Raising a lower bound a few operators at a time: 4 electrons in 4 orbitals of methyl hypochlorite with its C–H4, C–H5 and C–H6 bonds stretched to 2.20 Å

Methyl hypochlorite (CH₃ClO, SMILES COCl), with its C–H4, C–H5 and C–H6 bonds stretched from 1.09 to 2.20 Å. We keep 4 electrons in 4 localized RHF/6-31G* orbitals, and freeze the other 30. Filled in the mean field: 1 = σ(C–H5), 2 = σ(H4–C–H6). Empty: 3 = s(C) − s(H4) − s(H5) − s(H6), 4 = σ*(C–H5).

Let a_p and b_p remove an up and a down electron from orbital p, and E_pq = a_p†a_q + b_p†b_q. Then H = Σ h_pq E_pq + ½ Σ (pq|rs) (E_pq E_rs − δ_qr E_ps) is defined by these rounded integrals, with h_pq = h_qp and (pq|rs) = (qp|rs) = (rs|pq). Any others are set to zero. That can drop small repulsion integrals, apart from their mean field, which we add to h. With that and the rounding, this H is only a model of the active space. Energies are in millihartree.
h11 = −1164, h22 = −1140, h33 = −1034, h44 = −1050, h13 = 11, h14 = −102, h34 = −7
(11|11) = 348, (11|22) = 244, (11|33) = 274, (11|44) = 369, (22|22) = 335, (22|33) = 311, (22|44) = 272, (33|33) = 323, (33|44) = 289, (44|44) = 458
(12|12) = 33, (13|13) = 70, (14|14) = 121, (23|23) = 107, (24|24) = 14, (34|34) = 60
(11|13) = −57, (11|14) = −3, (11|34) = 46, (22|13) = 50, (22|14) = 47, (22|34) = −46, (33|13) = 21, (33|14) = 5, (33|34) = −19, (44|13) = −53, (44|14) = 67, (44|34) = 28
(12|23) = 55, (12|24) = −11, (13|14) = 38, (13|34) = −50, (14|34) = −48, (23|24) = −30

E₀ is the lowest energy of this finite-basis H for 4 electrons with total spin 0. ⟨H⟩ is linear in the moments γ_pq = ⟨E_pq⟩ and Γ(pq|rs) = ⟨E_pq E_rs⟩ − δ_qr γ_ps, the spin-free one- and two-electron reduced density matrices (RDMs). As H is real, we can take the state to be real, with γ_pq = γ_qp and Γ(pq|rs) = Γ(rs|pq) = Γ(qp|sr). Minimizing ⟨H⟩ over all values of the moments that meet a chosen set of necessary conditions is a semidefinite program, and gives a lower bound (the variational 2-RDM method, or bootstrap).

Our operators are the excitations E_pq, the triplet excitations M_pq = √6 b_p†a_q, the singlet pairs S_pq = b_q a_p + b_p a_q, the triplet pairs T_pq = √6 a_q a_p, the hole pairs S† and T†, and c_p = √2 a_p and c†. The square roots only clear fractions. Averaging a state over all directions of its spin leaves γ and Γ unchanged, so we always do so, for trial states too. Then γ and Γ determine the averages of our operators' products. Normal ordering gives
⟨E_pq†E_rs⟩ = δ_pr γ_qs + Γ(qp|rs)
⟨M_pq†M_rs⟩ = 3δ_pr γ_qs − Γ(qp|rs) − 2Γ(qs|rp)
⟨S_pq†S_rs⟩ = Γ(pr|qs) + Γ(ps|qr)
⟨T_pq†T_rs⟩ = Γ(pr|qs) − Γ(ps|qr)
For holes, add 2δ_pq w_rs + 2δ_rs w_pq − δ_ps w_rq − δ_rq w_ps to each Γ(pq|rs), where w = δ − γ.

The N-representability conditions that we impose are:
- Sum rules, two for the number of electrons and one for the total spin: R = Σ γ_pp − 4, R_pq = Σ_r Γ(pq|rr) − 3γ_pq and V_pq = Σ_r Γ(pr|rq) are zero.
- Box bounds: 0 ≤ γ_pp ≤ 2, 0 ≤ Γ(pp|qq) ≤ 4, and any other γ is within ±1 and Γ within ±2.
- ⟨A†A⟩ ≥ 0 for each single operator A above.
- The square O†O has ⟨O†O⟩ ≥ 0 for every real combination O of the operators in a chosen basis, so that their moment matrix ⟨A†B⟩ is positive semidefinite. It has a block for each type of operator, and the constant 1 counts as type E. Complete blocks give the P (S, T), Q (S†, T†) and G (E, M) conditions.

This H is small enough to diagonalize, so we do that first. To make a trial state, we take the main kets of the exact lowest state, and optimize and round their amplitudes. This trial state, which we don't normalize, gives an upper bound. In its kets, pq creates the singlet pair a_p†b_q† + a_q†b_p†, and pp creates a_p†b_p†.
ψ = 100|11 22⟩ − 43|11 33⟩ − 28|22 44⟩ − 15|22 34⟩ + 14|33 44⟩ − 13|13 22⟩ + 12|11 34⟩ − 10|22 33⟩ + 7|13 44⟩ + 5|14 22⟩ − 5|14 33⟩
Its energy is U ≈ −3120.816, and its correlation energy, counted from its first ket, is 106. The orbitals hold 1.75, 1.65, 0.39 and 0.21 electrons. By the gap we mean U minus the lower bound, and by a gain or loss a rise or fall of the lower bound. We also solve with complete blocks beforehand, and use that bound and E₀ to judge our progress and decide when to stop.

We start with the operators that come nearest to annihilating ψ, those whose ⟨A†A⟩ in ψ is under 0.5 times its average over all states with this number and spin:
Block E: E12, E13, E14, E21, E23, E24, E33, E34, E44
Block M: all but M21, M23, M31, M32, M41, M42 and M43
Block S: S14, S23, S24, S34, S44
Block S†: all but S22†, S33†, S34† and S44†
Block T: all but T12 and T13
Block T†: all but T24† and T34†
Block c: c3, c4
Block c†: c1†, c2†
The bound is then −4486.

At each step we look for single operators or small groups that would rule out the current minimizer, and shortlist them, mainly by cheap estimates that use ψ. We try each candidate by solving again, and keep the one that raises the bound most per operator. Those that we show or work through are picked afterwards: the winner, and a sample that favours large gains and violations. Choices are made before rounding, and ties or very near ties are broken arbitrarily. Gains, losses and computed bounds follow from the rounded gaps, so a very small gain or loss shows as zero. Moments, matrix entries, weights and other diagnostics are each rounded from unrounded values, so they can disagree in the last digits, or show as zero when small. Numbers are computed in floating point unless they are called proved. Proved bounds are rounded outwards, and the windows between them come from the printed numbers, as do percentages. By the minimizer we mean the optimal moments, taken near their analytic centre if they aren't unique.

In tables, O combines the new operators, and perhaps some already in the basis, so that its square has a negative average at the minimizer.

Steps 1 and 2, showing only what we keep:
step | gap | add | O | ⟨O†O⟩ | in ψ | gain
1 | 1365 | E41 | E41 + 0.9 E13 − 0.7 E34 | −5.0 | 1.4 | 472
2 | 893 | E32 | E32 + 0.9 E23 + 0.8 E12 | −4.7 | 0.88 | 263

The dual solution is a certificate: it writes ⟨H⟩ as the bound plus nonnegative terms, such as weighted squares. A term's slack is its value in ψ, so the slacks add up to the gap and show where the bound, or ψ, falls short. In a tight certificate, an operator's square can therefore have a large weight only if the operator nearly annihilates ψ. A certificate's split into squares isn't unique, so squares that we quote in different places can come from different splits.

Step 3. The gap is 630. We try 31 candidates, and show 8.
Slack in each block or other part of the certificate, leaving out any that rounds to zero: box bounds 350, single operators 77, E 165, M 20, S 2, S† 10, T 3, T† 3.
The off-diagonal moments that lower the minimizer's energy most, relative to ψ, are Γ(13|22) = −2 (−0.35 in ψ; coefficient 100 in ⟨H⟩, counting every term with this moment), Γ(13|13) = −2 (−0.14 in ψ; coefficient 70 in ⟨H⟩), Γ(34|34) = −2 (0.04 in ψ; coefficient 60 in ⟨H⟩) and Γ(13|34) = 0.87 (0.03 in ψ; coefficient −100 in ⟨H⟩).
add | O | ⟨O†O⟩ | in ψ | gain
E11 | E11 + E13 − 0.8 E33 | −1.1 | 2.4 | 10
E31 | E13 + E31 | −2.7 | 1.3 | 186
M31 | M13 − M31 | −10 | 3.7 | 141
M42 | M24 − M42 | −11 | 4.4 | 28
M43 | M34 − M43 | −9.5 | 1.5 | 96
S11, S22, S33 | S33 + S44 + 0.8 S22 + 0.7 S11 | −24 | 0.9 | 389
S12 | S12 + 0.9 S23 | −1.0 | 1.2 | 22
S33 | S33 + S44 | −7.2 | 1.1 | 123
We keep E31.

Step 4. The gap is 444. We try 30 candidates, and show 10.
(a) The minimizer has Γ(24|24) = −2 (−0.05 in ψ; coefficient 14 in ⟨H⟩), γ22 = 1, γ44 = 0.81, Γ(22|44) = 0.97 and Γ(24|42) = 0.04. For O = M24 − M42,
⟨O†O⟩ = [3γ44 − 2Γ(22|44) − Γ(24|42)] + [3γ22 − 2Γ(22|44) − Γ(24|42)] + 6Γ(24|24) = 0.45 + 1.02 − 12.00 = −10.53, against 4.4 in ψ.
Adding M42 gains 39.
(b) The minimizer has Γ(34|34) = −2 (0.04 in ψ; coefficient 60 in ⟨H⟩), Γ(33|33) = 0.30 and Γ(44|44) = 0.34. For O = S33 + S44,
⟨O†O⟩ = 2Γ(33|33) + 2Γ(44|44) + 4Γ(34|34) = 0.60 + 0.68 − 8.00 = −6.72, against 1.1 in ψ.
Adding S33 gains 115.
(c) The minimizer has Γ(13|22) = −1.83 (−0.35 in ψ; coefficient 100 in ⟨H⟩) and γ14 = −0.48 (0.09 in ψ; coefficient −204 in ⟨H⟩). For A = T23†, B = T24† and C = T12†,
⟨A†A⟩ = 6 − 3γ22 − 3γ33 + Γ(22|33) − Γ(23|32) = 0.53
⟨A†B⟩ = −3γ34 + Γ(22|34) − Γ(23|42) = 1.46, ⟨B†B⟩ = 6 − 3γ22 − 3γ44 + Γ(22|44) − Γ(24|42) = 1.51
⟨A†C⟩ = 3γ13 + Γ(12|23) − Γ(13|22) = 0.71, ⟨B†C⟩ = 3γ14 + Γ(12|24) − Γ(14|22) = −0.96, ⟨C†C⟩ = 6 − 3γ11 − 3γ22 + Γ(11|22) − Γ(12|21) = 0.95
So O = A − 0.8B − 0.7C has ⟨O†O⟩ = −2.4, against 0.29 in ψ.
Adding T24† gains 37.
Gains from other candidates: E43 → 148; M21 → 0; M43 → 91; S22 and S33 → 203; S22†, S34† and S44† → 171; S33† and S44† → 174; T12 → 18.
We keep E43.

If a square averages to −v at the minimizer, forcing it up to zero should raise the bound by about kv²/2, where k is its stiffness. A new operator often gains more than that, since it allows other squares too. One extra solve gives the stiffness of every square: 1/k = gᵀ(∇²Φ)⁻¹g, where g is the gradient of that average with respect to the independent moments, and Φ = −μ Σ log det is the interior-point solver's barrier, summed over the blocks and scalar inequalities, at the central path's point with μ = gap/200. These estimates can be a poor guide, so we leave them out at steps where box bounds account for much of the gap.

Step 5. The gap is 295.8. We try 28 candidates, and show 10.
Slack by part: box bounds 27, single operators 28, E 205, M 4, S 6, S† 19, T 4, T† 3.
Terms with most slack, taking at most one from each block: the square of E31 − 0.79 E44 − 0.69 E41 − 0.59 E43 + … with weight 52 has 131; the square of S22† with weight 40 has 28.
(a) The minimizer has Γ(13|22) = −1.55 (−0.35 in ψ; coefficient 100 in ⟨H⟩), γ11 = 1.10, γ22 = 1.19, γ33 = 1.04, Γ(13|13) = −0.44, Γ(13|31) = −0.51 and Γ(22|22) = 0.39. For O = E13 + E22 + E31,
⟨O†O⟩ = [γ33 + Γ(13|31)] + [γ22 + Γ(22|22)] + [γ11 + Γ(13|31)] + 4Γ(13|22) + 2Γ(13|13) = 0.53 + 1.58 + 0.59 − 6.20 − 0.88 = −4.38, against 3.2 in ψ.
Adding E22 would give the enlarged matrix the lowest eigenvalue −2.5, whose eigenvector's square has stiffness 20, which suggests a gain of 63. It gains 90.7.
(b) The minimizer has Γ(24|24) = −2 (−0.05 in ψ; coefficient 14 in ⟨H⟩), γ44 = 0.66, Γ(22|44) = 1.15 and Γ(24|42) = −0.34. For O = M24 − 0.9 M42,
⟨O†O⟩ = [3γ44 − 2Γ(22|44) − Γ(24|42)] + 0.81[3γ22 − 2Γ(22|44) − Γ(24|42)] + 5.4Γ(24|24) = 0.02 + 1.30 − 10.80 = −9.48, against 3.6 in ψ.
Adding M42 would give eigenvalue −5.6 and stiffness 11, so we expect 172. It gains 29.7.
(c) The minimizer has Γ(44|44) = 0.10. For O = S44 + 0.9 S22,
⟨O†O⟩ = 2Γ(44|44) + 1.62Γ(22|22) + 3.6Γ(24|24) = 0.20 + 0.63 − 7.20 = −6.37, against 2.8 in ψ.
Adding S22 would give eigenvalue −3.6 and stiffness 25, so we expect 162. It gains 28.2.
Gains from other candidates: the constant → 25.9; E42 → 34.6; S13 → 10.4; S22† and S33† → 105.9; S22†, S33† and S44† → 175.3; S22† and S44† → 78.5; T13 → 14.4.
We keep E22, which counts the electrons in σ(H4–C–H6). The new certificate has E22 in the square of E44 + 0.87 E43 + 0.83 E34 − 0.65 E13 − 0.53 E31 − 0.48 E22 + …, with weight 36, and its cross terms with E22 supply 40 of the coefficient 100 of Γ(13|22) in ⟨H⟩.

Step 6. The gap is 205.1. We try 24 candidates, and show 11.
Slack by part: box bounds 27, single operators 19, E 134, M 3, S† 15, T 3, T† 4.
Terms with most slack: the square of E43 + E44 − 0.98 E13 − 0.82 E31 + … with weight 37 has 53; 14(2 + Γ(24|24)) has 27.
(a) The minimizer has Γ(24|24) = −2 (−0.05 in ψ; coefficient 14 in ⟨H⟩), Γ(22|22) = 1.08 and Γ(44|44) = 0.16. For O = S44 + 0.8 S22,
⟨O†O⟩ = 2Γ(44|44) + 1.28Γ(22|22) + 3.2Γ(24|24) = 0.32 + 1.38 − 6.40 = −4.70, against 2.3 in ψ.
Adding S22 would give eigenvalue −3.2 and stiffness 35, so we expect 179. It gains 34.3.
(b) The minimizer has γ34 = −0.20 (0.00 in ψ; coefficient −14 in ⟨H⟩), Γ(22|34) = 0.44 (0.14 in ψ; coefficient −92 in ⟨H⟩), γ22 = 1.54, γ44 = 0.55 and Γ(34|43) = −0.24. For O = E34 − 0.7 E22 + 1.1,
⟨O†O⟩ = [γ44 + Γ(34|43)] + 0.49[γ22 + Γ(22|22)] + 1.21 − 1.4Γ(22|34) + 2.2γ34 − 1.54γ22 = 0.31 + 1.28 + 1.21 − 0.62 − 0.44 − 2.37 = −0.63, against 0.32 in ψ.
Adding the constant would give eigenvalue −0.41 and stiffness 2300, so we expect 193. It gains 117.4.
(c) The minimizer has Γ(11|11) = 0.66 (1.71 in ψ) and Γ(14|14) = −0.79 (−0.48 in ψ; coefficient 121 in ⟨H⟩). For O = S44 + 0.7 S11,
⟨O†O⟩ = 2Γ(44|44) + 0.98Γ(11|11) + 2.8Γ(14|14) = 0.32 + 0.65 − 2.21 = −1.24, against 0.64 in ψ.
Adding S11 would give eigenvalue −1.0 and stiffness 54, so we expect 27. It gains 31.9.
Gains from other candidates: E11 → 117.4; E42 → 34.9; M32 → 16.9; M42 → 23.5; S33† → 12.6; S34† → 1.4; T13 → 44.8; T24† → 44.8.
We keep the constant.

Step 7. The gap is 87.7. We try 21 candidates, and show 7.
Terms with most slack: 14(2 + Γ(24|24)) has 27; the square of E14 − 0.92 E33 − 0.88 E13 + 1.74 + … with weight 35 has 16; the square of S22† with weight 12 has 9.
(a) The minimizer has Γ(24|24) = −2 (−0.05 in ψ; coefficient 14 in ⟨H⟩), Γ(22|22) = 1.47 and Γ(44|44) = 0.01. For O = S44 + 0.7 S22,
⟨O†O⟩ = 2Γ(44|44) + 0.98Γ(22|22) + 2.8Γ(24|24) = 0.02 + 1.44 − 5.60 = −4.14, against 1.8 in ψ.
Adding S22 gains 32.7.
(b) The minimizer has Γ(24|24) = −2 (−0.05 in ψ; coefficient 14 in ⟨H⟩). For A = S22† and B = S44†,
⟨A†A⟩ = 4 − 4γ22 + 2Γ(22|22) = 0
⟨A†B⟩ = 2Γ(24|24) = −4, ⟨B†B⟩ = 4 − 4γ44 + 2Γ(44|44) = 3.09
So O = A + 0.7B has ⟨O†O⟩ = −4.1, against 2.3 in ψ.
Adding S22† and S44† gains 40.5, and separately they gain 0.8 and 11.4.
(c) The minimizer has γ22 = 1.74, γ44 = 0.23 and Γ(24|42) = 0.03. For O = E24 + 0.7 E42,
⟨O†O⟩ = [γ44 + Γ(24|42)] + 0.49[γ22 + Γ(24|42)] + 1.4Γ(24|24) = 0.26 + 0.87 − 2.80 = −1.67, against 0.74 in ψ.
Adding E42 gains 33.3.
Gains from other candidates: M23 → 0.9; M31 → 5.9; M42 → 23.6; S44† → 11.4.
We keep E42, which moves an electron from σ(H4–C–H6) to σ*(C–H5).

Step 8. The gap is 54.4. We try 22 candidates, and show 10.
Slack by part: box bounds 3, single operators 6, E 35, M 4, S 4, T 1, T† 1.
(a) The minimizer has Γ(13|13) = −0.72 (−0.14 in ψ; coefficient 70 in ⟨H⟩), Γ(23|23) = −1.04 (−0.67 in ψ; coefficient 107 in ⟨H⟩), Γ(33|33) = 0 (0.31 in ψ), Γ(11|11) = 1.40, Γ(12|12) = −0.10 and Γ(22|22) = 1.41. For O = S33 + 0.5 S22 + 0.4 S11,
⟨O†O⟩ = 2Γ(33|33) + 0.5Γ(22|22) + 0.32Γ(11|11) + 2Γ(23|23) + 1.6Γ(13|13) + 0.8Γ(12|12) = 0.00 + 0.71 + 0.45 − 2.08 − 1.15 − 0.08 = −2.15, against 0.44 in ψ.
Adding S11, S22 and S33 would give eigenvalue −2.2 and stiffness 11, so we expect 27. They gain 41.1, and separately they gain 17.1, 2.9 and 0.7.
(b) The minimizer has Γ(22|33) = 0.43 (0.14 in ψ), Γ(23|32) = 0.21 (−0.07 in ψ; coefficient 107 in ⟨H⟩), γ22 = 1.71 and γ33 = 0.37. For O = M23 − 0.5 M32,
⟨O†O⟩ = [3γ33 − 2Γ(22|33) − Γ(23|32)] + 0.25[3γ22 − 2Γ(22|33) − Γ(23|32)] + 3Γ(23|23) = 0.04 + 1.02 − 3.12 = −2.06, against 0.15 in ψ.
Adding M23 and M32 would give eigenvalue −1.8 and stiffness 7.2, so we expect 12. They gain 11.8, and separately they gain 0.2 and 0.0.
(c) The minimizer has Γ(14|14) = −0.89 (−0.48 in ψ; coefficient 121 in ⟨H⟩) and Γ(44|44) = 0.00 (0.15 in ψ). For O = S44 + 0.5 S11,
⟨O†O⟩ = 2Γ(44|44) + 0.5Γ(11|11) + 2Γ(14|14) = 0.00 + 0.70 − 1.78 = −1.08, against 0.20 in ψ.
Adding S11 would give eigenvalue −0.88 and stiffness 37, so we expect 14. It gains 17.1.
Gains from other candidates: M23 → 0.2; M41 → 12.8; S11 and S33 → 25.8; S22 and S33 → 16.1; S22† and S33† → 24.9; S33† → 6.2; S44† → 9.6.
We keep S11, which takes a singlet pair from σ(C–H5). To see why S44 and S11 go together, note that S44|22 44⟩ = S11|11 22⟩. These kets have amplitudes −28 and 100 in ψ, so they cancel in S44 + 0.28 S11. Its square averages to 0.035 in ψ, against 0.30 for S44 alone. The new certificate has S11 in the square of S44 + 0.53 S14 + 0.34 S11 + 0.18 S34, with weight 38, and its cross terms with S11 supply 51 of the coefficient 121 of Γ(14|14) in ⟨H⟩.

Step 9. The gap is 37.3. We try 21 candidates, and show 7.
Terms with most slack: the square of E13 + 0.71 E22 + 0.5 E33 − 1.29 + … with weight 27 has 9; the square of S22† with weight 3.6 has 2.5.
(a) The minimizer has Γ(23|23) = −1.05 (−0.67 in ψ; coefficient 107 in ⟨H⟩), Γ(33|33) = 0 (0.31 in ψ) and Γ(22|22) = 1.38. For O = S33 + 0.5 S22,
⟨O†O⟩ = 2Γ(33|33) + 0.5Γ(22|22) + 2Γ(23|23) = 0.00 + 0.69 − 2.10 = −1.41, against 0.11 in ψ.
Adding S22 and S33 would give eigenvalue −1.9 and stiffness 13, so we expect 23. They gain 24.0, and separately they gain 3.2 and 8.7.
(b) The minimizer has γ22 = 1.69 and γ33 = 0.36. For O = S22† + 0.6 S33†,
⟨O†O⟩ = [4 − 4γ22 + 2Γ(22|22)] + 0.36[4 − 4γ33 + 2Γ(33|33)] + 2.4Γ(23|23) = 0.00 + 0.92 − 2.52 = −1.60, against 0.19 in ψ.
Adding S22† and S33† would give eigenvalue −1.6 and stiffness 10, so we expect 13. They gain 20.4, and separately they gain 0.5 and 1.1.
(c) The minimizer has Γ(11|34) = −0.03 (−0.15 in ψ; coefficient 92 in ⟨H⟩) and Γ(14|14) = −0.57 (−0.48 in ψ; coefficient 121 in ⟨H⟩). For A = M14, B = M13, C = M41 and D = M34,
⟨A†A⟩ = 3γ44 − 2Γ(11|44) − Γ(14|41) = 0.6300
⟨A†B⟩ = 3γ34 − 2Γ(11|34) − Γ(13|41) = −0.0003, ⟨B†B⟩ = 3γ33 − 2Γ(11|33) − Γ(13|31) = 0.237
⟨A†C⟩ = −3Γ(14|14) = 1.7076, ⟨B†C⟩ = −3Γ(13|14) = 0.325, ⟨C†C⟩ = 3γ11 − 2Γ(11|44) − Γ(14|41) = 5.150
⟨A†D⟩ = −2Γ(13|44) − Γ(14|43) = −0.041, ⟨B†D⟩ = −3Γ(13|43) = 0.119, ⟨C†D⟩ = −3Γ(14|34) = −0.150, ⟨D†D⟩ = 3γ44 − 2Γ(33|44) − Γ(34|43) = 0.37
So O = A + 0.6B − 0.38C − 0.2D has ⟨O†O⟩ = −0.0075, against 0.22 in ψ.
Adding M41 would give eigenvalue −0.054 and stiffness 81, so we expect 0.1. It gains 0.4.
Gains from other candidates: M23 and M32 → 10.2; M42 → 0.5; S33 → 8.7; S22† → 0.5.
We keep S22 and S33. Note that S33|11 33⟩ = S22|11 22⟩. These kets have amplitudes −43 and 100 in ψ, so they cancel in S33 + 0.43 S22. Its square averages to 0.080 in ψ, against 0.62 for S33 alone. The new certificate has S22 in the square of S33 − 0.5 S34 + 0.49 S22 + 0.48 S14 + …, with weight 14, and its cross terms with S22 supply 27 of the coefficient 107 of Γ(23|23) in ⟨H⟩.

Step 10. The gap is 13.31. We try 12 candidates, and show 7.
Slack by part: E 7.7, M 2.3, S 3.3.
Terms with most slack: the square of E22 + 0.78 E13 + 0.73 E33 − 1.92 + … with weight 87 has 3.3; the square of S33 + 0.72 S14 + 0.5 S44 + 0.49 S22 + … with weight 13 has 2.8; the square of M44 + 0.66 M34 + 0.53 M11 − 0.37 M33 + … with weight 7.9 has 1.5.
(a) The minimizer has Γ(33|44) = 0.283 (0.13 in ψ), Γ(34|34) = 0.115 (0.04 in ψ; coefficient 60 in ⟨H⟩), γ33 = 0.406, γ34 = −0.021, γ44 = 0.207, Γ(33|33) = 0.35, Γ(33|34) = −0.060 and Γ(34|43) = −0.12. For O = M34 − 0.8 M33 + 0.6 M43,
⟨O†O⟩ = [3γ44 − 2Γ(33|44) − Γ(34|43)] + 0.64[3γ33 − 3Γ(33|33)] + 0.36[3γ33 − 2Γ(33|44) − Γ(34|43)] − 1.6[3γ34 − 3Γ(33|34)] − 3.6Γ(34|34) + 2.88Γ(33|34) = 0.18 + 0.11 + 0.28 − 0.19 − 0.41 − 0.17 = −0.20, against 0.33 in ψ.
Adding M43 would give eigenvalue −0.19 and stiffness 49, so we expect 0.88. It gains 1.41.
(b) The minimizer has Γ(11|33) = 0.39 (0.60 in ψ) and Γ(34|44) = 0.01 (0.06 in ψ; coefficient 56 in ⟨H⟩). For A = S44, B = S13, C = S34 and D = S11,
⟨A†A⟩ = 2Γ(44|44) = 0.38
⟨A†B⟩ = 2Γ(14|34) = 0.21, ⟨B†B⟩ = Γ(11|33) + Γ(13|31) = 0.23
⟨A†C⟩ = 2Γ(34|44) = 0.03, ⟨B†C⟩ = Γ(13|34) + Γ(14|33) = 0.16, ⟨C†C⟩ = Γ(33|44) + Γ(34|43) = 0.17
⟨A†D⟩ = 2Γ(14|14) = −1.07, ⟨B†D⟩ = 2Γ(11|13) = −0.13, ⟨C†D⟩ = 2Γ(13|14) = −0.27, ⟨D†D⟩ = 2Γ(11|11) = 3.32
So O = A − 0.8B + 0.6C + 0.3D has ⟨O†O⟩ = −0.24, against 0.078 in ψ.
Adding S13 would give eigenvalue −0.18 and stiffness 89, so we expect 1.4. It gains 4.03.
Gains from other candidates: M41 → 1.51; S22† and S33† → 2.97; S33† and S44† → 0.57; T13 → 0.28; T24† → 0.28.
We keep S13.

Step 11. The gap is 9.28. We try 6 candidates, and show 5.
Terms with most slack: the square of S33 + 0.61 S44 + 0.5 S22 − 0.43 S34 + … with weight 24 has 2.5; the square of E23 + 0.56 E12 + 0.44 E32 − 0.34 E24 + … with weight 64 has 2.1.
(a) The minimizer has Γ(11|33) = 0.42 (0.60 in ψ) and Γ(33|44) = 0.27 (0.13 in ψ). For A = M33, B = M11, C = M34 and D = M31,
⟨A†A⟩ = 3γ33 − 3Γ(33|33) = 0.103
⟨A†B⟩ = −Γ(11|33) − 2Γ(13|31) = −0.0181, ⟨B†B⟩ = 3γ11 − 3Γ(11|11) = 0.062
⟨A†C⟩ = 3γ34 − 3Γ(33|34) = 0.1128, ⟨B†C⟩ = −Γ(11|34) − 2Γ(13|41) = −0.041, ⟨C†C⟩ = 3γ44 − 2Γ(33|44) − Γ(34|43) = 0.198
⟨A†D⟩ = 3γ13 − 3Γ(13|33) = −0.336, ⟨B†D⟩ = −3Γ(11|13) = 0.281, ⟨C†D⟩ = 3γ14 − Γ(13|34) − 2Γ(14|33) = 0.069, ⟨D†D⟩ = 3γ11 − 2Γ(11|33) − Γ(13|31) = 4.64
So O = A − 0.7B − 0.7C + 0.12D has ⟨O†O⟩ = −0.015, against 0.26 in ψ.
Adding M31 would give eigenvalue −0.010 and stiffness 270, so we expect 0.01. It gains 0.06.
(b) The minimizer has Γ(12|12) = −0.089 (0.01 in ψ; coefficient 33 in ⟨H⟩), Γ(13|13) = −0.31 (−0.14 in ψ; coefficient 70 in ⟨H⟩), γ11 = 1.758, γ22 = 1.643, γ33 = 0.39, Γ(11|11) = 1.74, Γ(22|22) = 1.64, Γ(23|23) = −0.66 and Γ(33|33) = 0.35. For O = S22† + 0.8 S11† + 0.5 S33†,
⟨O†O⟩ = [4 − 4γ22 + 2Γ(22|22)] + 0.64[4 − 4γ11 + 2Γ(11|11)] + 0.25[4 − 4γ33 + 2Γ(33|33)] + 3.2Γ(12|12) + 2Γ(23|23) + 1.6Γ(13|13) = 0.71 + 0.29 + 0.79 − 0.28 − 1.32 − 0.50 = −0.31, against 0.21 in ψ.
Adding S22† and S33† would give eigenvalue −0.20 and stiffness 34, so we expect 0.68. They gain 1.45, though neither helps alone.
Gains from other candidates: M41 → 0.59; M43 → 1.16; S22†, S33† and S44† → 2.27.
We keep M43. The new certificate has M43 in the square of M34 + 0.9 M44 − 0.72 M33 + 0.4 M43 + …, with weight 5.2.

Step 12. The gap is 8.12. We try 4 candidates.
Slack by part: E 4.2, M 1.5, S 2.4.
add | lowest eigenvector of the enlarged matrix | eigenvalue −v | eigenvector's square in ψ | k | kv²/2 | gain
M31 | 0.6 M33 − 0.5 M34 − 0.5 M11 + 0.1 M31 + … | −0.027 | 0.086 | 230 | 0.08 | 0.19
M41 | 0.7 M14 + 0.5 M33 − 0.4 M22 − 0.2 M41 + … | −0.053 | 0.038 | 130 | 0.18 | 0.20
S22†, S33† | 0.7 S22† + 0.5 S11† + 0.4 S33† − 0.2 S14† + … | −0.20 | 0.068 | 30 | 0.60 | 1.52
S22†, S33†, S44† | 0.7 S11† + 0.6 S22† + 0.3 S33† + 0.2 S44† + … | −0.28 | 0.011 | 31 | 1.2 | 1.77
We keep S22† and S33†. Note that S22†|11 33⟩ = S33†|11 22⟩. These kets have amplitudes −43 and 100 in ψ, so they cancel in S22† + 0.43 S33†. Its square averages to 0.11 in ψ, against 0.70 for S22† alone. The new certificate has S33† in the square of S22† + S13† + 0.38 S33† + 0.34 S11† + …, with weight 14, and its cross terms with S33† supply 21 of the coefficient 107 of Γ(23|23) in ⟨H⟩.

Step 13. The gap is 6.60. We try 7 candidates.
Terms with most slack: the square of S33 − 0.6 S34 + 0.5 S22 + 0.47 S44 + … with weight 32 has 1.6; the square of S22† + S13† + 0.38 S33† + 0.34 S11† + … with weight 14 has 1.4.
add | eigenvector | −v | in ψ | k | kv²/2 | gain
M31 | 0.6 M11 − 0.6 M33 + 0.5 M34 − 0.1 M31 + … | −0.052 | 0.071 | 150 | 0.20 | 0.41
M41 | 0.6 M33 + 0.5 M14 − 0.3 M11 − 0.2 M41 + … | −0.056 | 0.029 | 220 | 0.34 | 0.43
S12 | 0.8 S23 − 0.6 S24 + 0.1 S12 | −0.010 | 0.0070 | 3200 | 0.16 | 0.17
S34† | 0.7 S13† + 0.6 S22† + 0.2 S14† − 0.2 S34† + … | −0.025 | 0.0089 | 1300 | 0.41 | 0.53
S44† | 0.7 S11† + 0.6 S22† + 0.3 S33† + 0.2 S44† + … | −0.042 | 0.013 | 240 | 0.21 | 0.25
T12 | 0.8 T23 − 0.5 T24 − 0.1 T12 | −0.0032 | 0.0092 | 480 | <0.01 | 0.00
T34† | 0.8 T14† + 0.5 T13† − 0.1 T34† | −0.0032 | 0.0092 | 480 | <0.01 | 0.00
We keep S34†.

Step 14. The gap is 6.07. We try 6 candidates.
Slack by part: E 2.1, M 1.5, S 1.5, S† 1.0.
add | eigenvector | −v | in ψ | k | kv²/2 | gain
M31 | 0.6 M33 − 0.6 M11 − 0.5 M34 + 0.1 M31 + … | −0.063 | 0.058 | 140 | 0.28 | 0.48
M41 | 0.6 M14 + 0.5 M33 − 0.3 M11 − 0.2 M41 + … | −0.063 | 0.039 | 220 | 0.44 | 0.52
S12 | 0.8 S23 − 0.6 S24 + 0.1 S12 | −0.014 | 0.0057 | 3800 | 0.37 | 0.34
S44† | 0.8 S11† + 0.4 S22† + 0.3 S33† + 0.3 S44† + … | −0.045 | 0.013 | 220 | 0.22 | 0.46
T12 | 0.8 T23 − 0.5 T24 − 0.1 T12 | −0.016 | 0.0082 | 590 | 0.08 | 0.08
T34† | 0.8 T14† + 0.5 T13† − 0.1 T34† | −0.016 | 0.0082 | 590 | 0.08 | 0.08
We keep M41, which moves an electron from σ(C–H5) to σ*(C–H5) and flips its spin. Note that M14|22 44⟩ = −M41|11 22⟩. These kets have amplitudes −28 and 100 in ψ, so they cancel in M14 − 0.28 M41. Its square averages to 0.13 in ψ, against 0.53 for M14 alone. The new certificate has M41 in the square of M14 + 0.74 M33 − 0.64 M11 − 0.37 M41 + …, with weight 5.7, and its cross terms with M41 supply 3.1 of the coefficient 10 of Γ(14|33) in ⟨H⟩.

Step 15. The gap is 5.55. We try 5 candidates.
add | eigenvector | −v | in ψ | k | kv²/2 | gain
M31 | 0.7 M14 + 0.4 M34 + 0.2 M13 − 0.2 M31 + … | −0.088 | 0.069 | 110 | 0.43 | 0.39
S12 | 0.8 S23 − 0.6 S24 + 0.1 S12 | −0.0094 | 0.0083 | 2800 | 0.12 | 0.15
S44† | 0.9 S11† + 0.3 S22† + 0.3 S44† + 0.3 S33† + … | −0.051 | 0.012 | 280 | 0.36 | 0.84
T12 | 0.8 T23 − 0.6 T24 − 0.09 T12 | −0.012 | 0.026 | 580 | 0.04 | 0.04
T34† | 0.8 T14† + 0.6 T13† − 0.09 T34† | −0.012 | 0.026 | 580 | 0.04 | 0.04
We keep S44†, which puts a singlet pair into σ*(C–H5). Note that S11†|22 44⟩ = S44†|11 22⟩. These kets have amplitudes −28 and 100 in ψ, so they cancel in S11† + 0.28 S44†. Its square averages to 0.17 in ψ, against 0.43 for S11† alone. The new certificate has S44† in the square of S11† − 0.71 S13† − 0.52 S14† + 0.3 S44† + …, with weight 27, and its cross terms with S44† supply 32 of the coefficient 121 of Γ(14|14) in ⟨H⟩.

With 17 operators added, the bound is −3125.53 and the gap is 4.71. We stop here, because little is left to gain in this way.

To judge what completing one block would gain, we can add up kv²/2 over the negative eigenvectors that it would have at the last minimizer:
block | lowest eigenvalue | Σ kv²/2 | gain
E | 0 | 0 | 0.00
M | −0.037 | 0.08 | 0.09
S | −0.013 | 0.28 | 0.27
T | −0.010 | 0.04 | 0.05
T† | −0.010 | 0.04 | 0.05
Completing every block, which gives all of P, Q and G, would leave a gap of 4.23. Adding the T1 and T2 conditions as well, ⟨O†O + OO†⟩ ≥ 0 for every cubic O, would leave 0.199.

To see which of the first 14 choices still matter, we take each out of the final basis in turn:
operators | gain when added | loss if removed now
E41 | 472 | 2.78
E32 | 263 | 0.04
E31 | 186 | 1.78
E43 | 148 | 1.13
E22 | 90.7 | 2.26
1 | 117.4 | 2.07
E42 | 33.3 | 0.04
S11 | 17.1 | 4.01
S22, S33 | 24.0 | 2.86
S13 | 4.03 | 1.51
M43 | 1.16 | 0.06
S22†, S33† | 1.52 | 3.21
S34† | 0.53 | 1.24
M41 | 0.52 | 0.90

For a proof in whole numbers, we take the conditions that we chose, and leave out operators or split blocks wherever that loses little. We then search for whole numbers near their sum-of-squares certificate for 40⟨H⟩, by lattice reduction and simulated annealing, having found nothing good enough for 4⟨H⟩, 10⟨H⟩ or 20⟨H⟩. Each Gram matrix Z below is given by its lower triangle. It is positive semidefinite, since in Gaussian elimination every pivot is positive, and so Σ Z_AB ⟨A†B⟩ ≥ 0.

1: 7627
E14: −2373 2374
E22: −3996 1161 2098
E34: 2986 −959 −1563 1174
E33: −2617 476 1388 −1017 969
E13: −2372 659 1247 −929 830 747
E44: −1105 798 556 −442 285 323 289
E41: −932 793 463 −374 216 266 275 269
E43: 1104 −573 −567 436 −331 −332 −224 −205 196
E31: −1070 444 555 −422 344 328 186 165 −170 158
Pivots: 7627, 1636, 0.24, 4.4, 0.63, 4.2, 2.3, 0.30, 2.9, 0.02

M33: 1120
M11: 673 1013
M44: 768 644 592
M14: 127 −316 −31 282
M34: −322 −174 −213 −47 100
M13: 172 −18 83 98 −53 52
M41: −79 110 −8 −115 27 −44 48
M43: −92 −74 −67 4 28 −10 1 10
Pivots: 1120, 609, 11, 15, 6.1, 1.2, 0.11, 0.14

S14: 2537
S34: −1049 1357
S33: −346 −629 1321
S44: 614 88 352 1115
S13: 355 −755 389 −224 462
S22: −55 −433 640 108 264 327
S11: −70 103 239 348 −92 82 144
Pivots: 2537, 923, 628, 11, 2.8, 0.06, 0.14

S13†: 1329
S22†: 836 1117
S11†: −627 248 1019
S14†: 379 −165 −600 404
S33†: 150 430 297 −184 208
S34†: −358 −167 236 −140 −7 103
S44†: −216 32 293 −170 72 76 86
Pivots: 1329, 591, 25, 8.8, 0.12, 0.11, 0.22

S23†: 3217
S12†: 1647 846
S24†: −764 −393 183
Pivots: 3217, 2.8, 0.32

Sum rules: −23881 R + 6544 R11 − 2898 R13 + 1298 R14 + 2370 R22 + 4074 R33 + 2108 R34 + 7212 R44 + 1129 V11 + 1106 V13 − 94 V14 − 656 V22 + 1719 V33 − 872 V34 + 1033 V44
Subtract the averages of all these from 40⟨H⟩. For example, these coefficients of 40⟨H⟩ split as follows:
γ14: −8160 = −6904 (E) − 1944 (M) + 4582 (S†) − 3894 (sum rules)
Γ(11|13): −4560 = 108 (M) − 368 (S) − 2508 (S†) − 1792 (sum rules)
Γ(12|21): 1320 = 846 (S†) + 473 (sum rules) + 1 (remainder)
Γ(12|23): 4400 = 3294 (S†) + 1106 (sum rules)
Γ(13|14): 3040 = 1420 (E) + 264 (M) + 412 (S) + 944 (S†)
Γ(13|22): 4000 = 3604 (E) + 3294 (S†) − 2898 (sum rules)
Γ(13|31): 2800 = 905 (E) − 2744 (M) + 462 (S) + 1329 (S†) + 2848 (sum rules)
Γ(14|14): 4840 = 1586 (E) + 690 (M) + 1392 (S) + 1172 (S†)
Γ(23|23): 4280 = 2560 (S) + 1720 (S†)
The remainder is −125035 − 2γ11 − γ22 + 2γ44 + Γ(11|33) + 11Γ(11|44) + Γ(12|21) + 3Γ(22|33) + 3Γ(22|44), which by the box bounds is at least −125043.
So E₀ ≥ −125043/40. The computed bound was −3125.53, so this shorter proof gives up 0.55.

With the trial state, we have proved −3126.08 ≤ E₀ ≤ −3120.81, a window of 5.27, or 5.0% of ψ's correlation energy. Our earlier diagonalization gave E₀ ≈ −3121.01, so the lower bound is off by 5.07 and the upper by 0.20.